Binary alloy on the hcp lattice, with V₁, V₁′ and Y

The infinite hcp lattice consists of the integer points (x, y, z) with x − y ≡ 0 mod 3 for even z and x − y ≡ 1 mod 3 for odd z, with metric R² = x² + xy + y² + 2z². Each site has an occupation n = 0 or 1, and H = Σ V nᵢnⱼ + Σ Y nᵢnⱼnₖnₗ, counting each pair once, with couplings labelled by symmetry class. A solute atom has n = 1, and a host atom n = 0. Y acts on every image of the regular tetrahedron (2,−1,0), (0,0,0), (1,1,0), (1,0,1) (2 per site).

class | R² | example | pairs per site
1 | 3 | (0,0,0) to (1,1,0), Δz = 0 | 3
1′ | 3 | (0,0,0) to (1,0,1), Δz = ±1 | 3

Bound the least energy per site E₀ at each concentration θ from 0 to 1/2, for (V₁, V₁′, Y) = (8, 9, −4).

With spatial averages θ = ⟨n⟩, P = ⟨nᵢnⱼ⟩ and U = ⟨nᵢnⱼnₖnₗ⟩, the energy per site is E = 3V₁P₁ + 3V₁′P₁′ + 2YU. An inequality that holds in every state of a small cluster can be averaged over all the cluster's symmetry images. That makes it a linear constraint on these moments in any configuration, periodic or not. Below, a, b, c, … are the values on a cluster's sites, in order, and brackets give the classes of their pairs. Coexisting domains of two structures attain the chord between their points (θ, E). Kanamori's method proves a chord to be E₀ by writing E minus the chord as a sum of nonnegative terms.

For (8, 9, −4), E = 24P₁ + 27P₁′ − 8U. A search of periodic cells suggests these structures, with moments (θ, P₁, P₁′, U):
I: the pure host; (0, 0, 0, 0); E = 0
II: solute atoms only at (0,0,0), (0,2,1), with periods (0,0,2), (2,2,0), (−2,4,0) (8-site cell, D0₁₉ order); (1/4, 0, 0, 0); E = 0
III: solute atoms only where 2x − 5y ≡ 0, 3, 11, 14, 15, 23 mod 24 (16-site cell, space group Cmcm); (3/8, 1/6, 0, 0); E = 4
IV: solute atoms only at (0,0,0), (3,0,0), (2,2,0), (1,4,0), (1,0,1), (4,0,1), (5,1,1), (0,2,1), with periods (0,0,2), (3,3,0), (−3,6,0) (18-site cell, space group Cmcm); (4/9, 5/27, 2/27, 0); E = 58/9
V: solute atoms only where x + y ≡ 0 mod 2 (4-site cell, B19 order); (1/2, 1/6, 1/6, 0); E = 17/2

On the regular tetrahedron a (2,−1,0), b (0,0,0), c (1,1,0), d (1,0,1) [ab, ac, bc in class 1; abcd in U], ⟨3abc(1−d) + ab(1−c) + ac(1−b) + bc(1−a)⟩ = 3P₁ − 3U, so L₁ = P₁ − U ≥ 0.
Chord I–II is exact, as E = 8L₁ + 16P₁ + 27P₁′ ≥ 0.
On the regular tetrahedron a (2,−1,0), b (0,0,0), c (1,1,0), d (1,0,1), add these lines, whose means follow the arrows:
  −(a + b + c + d) → −4θ
  ab + ac + bc → 3P₁
  ad + bd + cd → 3P₁′
  −3abcd → −3U
Over 2⁴ states the least sum is −1, so L₂ = 1 − 4θ + 3P₁ + 3P₁′ − 3U ≥ 0.
Chord II–III is exact, as E − (32θ − 8) = 8L₂ + 3P₁′ + 16U ≥ 0.
On a (2,−1,0), b (0,0,0), c (3,0,0), d (1,1,0), e (−1,2,0), f (2,2,0), g (0,3,0), k (3,−1,1), l (1,0,1), m (−1,1,1), o (2,1,1), p (0,2,1), r (1,3,1), add:
  −2(k + m + r) − 3(a + b + c + e + f + g) − 4(d + l + o + p) → −40θ
  2(ab + cf + eg) + ad + bd + cd + de + df + dg + kl + ko + lm + mp + or + pr → 18P₁
  3(al + bl + co + ep + fo + gp) + 2(ak + bm + ck + dl + do + dp + em + fr + gr) → 36P₁′
  −2dlop − 4(abdl + cdfo + degp) → −14U
Over 2¹³ states the least sum is −12, so L₃ = 6 − 20θ + 9P₁ + 18P₁′ − 7U ≥ 0.
On a cluster of 13 sites, optimized weights (not listed), checked on all 2¹³ states, give L₄ = 15 − 49θ + 21P₁ + 39P₁′ − 17U ≥ 0.
Chord III–IV is not proved: E − ((176/5)θ − 691/75) = (517/75)L₂ + (3/25)L₃ + (8/75)L₄ + (46/3)U ≥ 0 falls 1/75 short, at moments (2/5, 8/45, 1/45, 0) for which no structure was found.
On (0,0,0), (1,1,0), (1,0,1) [ab in class 1; ac, bc in 1′], the integer N = a+b+c has ⟨N⟩ = 3θ and ⟨N²⟩ = 3θ + 2P₁ + 4P₁′, so (N−1)(N−2) ≥ 0 gives L₅ = 1 − 3θ + P₁ + 2P₁′ ≥ 0.
Chord IV–V is exact, as E − (37θ − 10) = 7L₂ + 3L₅ + 13U ≥ 0.

The formation energies E − 43θ are −43/4 (II), −97/8 (III), −38/3 (IV) and −13 (V). A linear program at fixed θ also bounds E₀, starting from the range that the one-site moment leaves each term alone (Fréchet's inequalities). The table gives its bound at the θ of II, III, IV and V as larger clusters are admitted, and the worst gap there, relative to the 15/4 by which V beats a random arrangement with the same θ, which has E = 49/4.

θ | 1/4 | 3/8 | 4/9 | 1/2 | gap
each term alone (Fréchet) | −2 | −3 | −32/9 | −4 | 333%
plus L on ≤ 3 sites | −2 | −21/16 | 17/18 | 11/4 | 153%
plus L on ≤ 4 sites | 0 | 4 | 58/9 | 17/2 | 0
plus L on ≤ 13 sites | 0 | 4 | 58/9 | 17/2 | 0

The searches whose results were kept took 1 s.